Bounds on the spin states of a ligand-bridged ring of three spin-1/2 ions, with an extra electron

The cluster has six orbitals and 10 electrons, with model parameters in eV:
- ions A, B and C: orbital d₁ at ε = −1; U = 4
- ligands L, M and P: orbital p at ε = −4; U = 4
Each atom has Σ εᵢnᵢ + U Σ nᵢ↑nᵢ↓. The hopping −t Σσ (c†ᵢσ cⱼσ + h.c.) has t = 1.2 for A(d₁)–L(p), B(d₁)–L(p), B(d₁)–M(p), C(d₁)–M(p), C(d₁)–P(p) and A(d₁)–P(p); t = −0.5 for L(p)–M(p), M(p)–P(p) and P(p)–L(p).

E(S) is this finite model's lowest energy with total spin S, measured from −12 eV, the rounded minimum without hopping. Which spin is lowest, and how much of the Hilbert space does a proof need?

Bounds are rounded outwards (lower ones down, upper ones up, after a tiny safety margin that can shift even round values). Unless stated otherwise, differences and percentages come from the printed numbers, and those marked ≤ are rounded up.

Write n(s) for an atom with n electrons and spin s. The atomic multiplets used below are
- A, B and C: 0(0) at 0; 1(1/2) at −1; 2(0) at 2
- L, M and P: 0(0) at 0; 1(1/2) at −4; 2(0) at −4

Sort the states of spin S into classes by the multiplet on each atom, merging classes that differ by a symmetry of the bond pattern. If a state's parts have lengths xₖ, then ⟨H⟩ ≥ Σ fₖxₖ² − 2Σ τₖₗxₖxₗ, where fₖ is class k's atomic energy and τₖₗ, for l < k, is the norm of the hopping between two classes. So this comparison matrix's lowest eigenvalue bounds E(S) from below. The matrix has six classes for S = 0 and four classes for S = 1. Hopping within a class lowers f by the amount shown.

class | A L B M C P | f | τ to earlier rows, S = 0 | τ to earlier rows, S = 1 | x² at the bound, S = 0 | true weight
1 | 2(0) 2(0) 1(1/2) 2(0) 1(1/2) 2(0) | 0 | – | – | 0.450 | 0.450
2 | 2(0) 2(0) 1(1/2) 2(0) 2(0) 1(1/2) | 3 | 2.40 to 1 | 2.08 to 1 | 0.197 | 0.197
3 | 2(0) 2(0) 2(0) 2(0) 1(1/2) 1(1/2) | 3 | 1.70 to 1, 0.707 to 2, 0.500 within | 1.70 to 1, 0.707 to 2, 0.500 within | 0.239 | 0.239
4 | 2(0) 2(0) 2(0) 2(0) 0(0) 2(0) | 4 | 2.40 to 3 | no such state | 0.029 | 0.029
5 | 2(0) 2(0) 2(0) 1(1/2) 2(0) 1(1/2) | 6 | 2.40 to 2, 1.70 to 3, 1.00 within | 2.08 to 2, 1.70 to 3, 0.500 within | 0.070 | 0.070
6 | 2(0) 2(0) 2(0) 2(0) 2(0) 0(0) | 10 | 2.40 to 3, 1.41 to 5 | no such state | 0.015 | 0.015

With their entries unrounded, the matrices' lowest eigenvalues are at least −2.8261 and −2.1724. Next, keep all states below a cut in f. Alone they give an upper bound. Keeping their coupling to the rest, whose own block is replaced by floors from its comparison matrix, gives a lower bound. For S = 0 the cuts keep 3, 15 and 18 of 21 states. The last row is a verified diagonalization, and the others took 0.07 s in all.

method | E(0) | E(1)
classes by charge alone | ≥ −2.827 | ≥ −2.173
classes by multiplet | ≥ −2.827 | ≥ −2.173
cut at 1 eV | [−2.827, 0.001] | [−2.173, 0.001]
cut at 6 eV | [−2.827, −2.213] | [−1.972, −1.791]
cut at 10 eV | [−2.827, −2.652] | [−1.972, −1.971]
all states | [−2.8261, −2.8260] | [−1.9720, −1.9719]

For S = 0 the multiplet bound is tight to 10⁻⁶ eV before rounding. The ground state is a singlet, and the triplet is 854.0 to 854.2 meV higher. Given its upper bound, the rows down to classes by charge alone already exclude the other spin shown.

With every hopping scaled, the bound by multiplet and a numerical eigenvector give these brackets.

factor | E(0) | E(1) | width/|E(0)|
0.25 | [−0.19030, −0.19029] | [−0.1576, −0.1537] | ≤0.01%
0.5 | [−0.77490, −0.77489] | [−0.624, −0.590] | ≤0.01%
1.5 | [−5.39967, −5.39966] | [−4.085, −3.651] | ≤0.01%
2 | [−8.15160, −8.15159] | [−6.131, −5.450] | ≤0.01%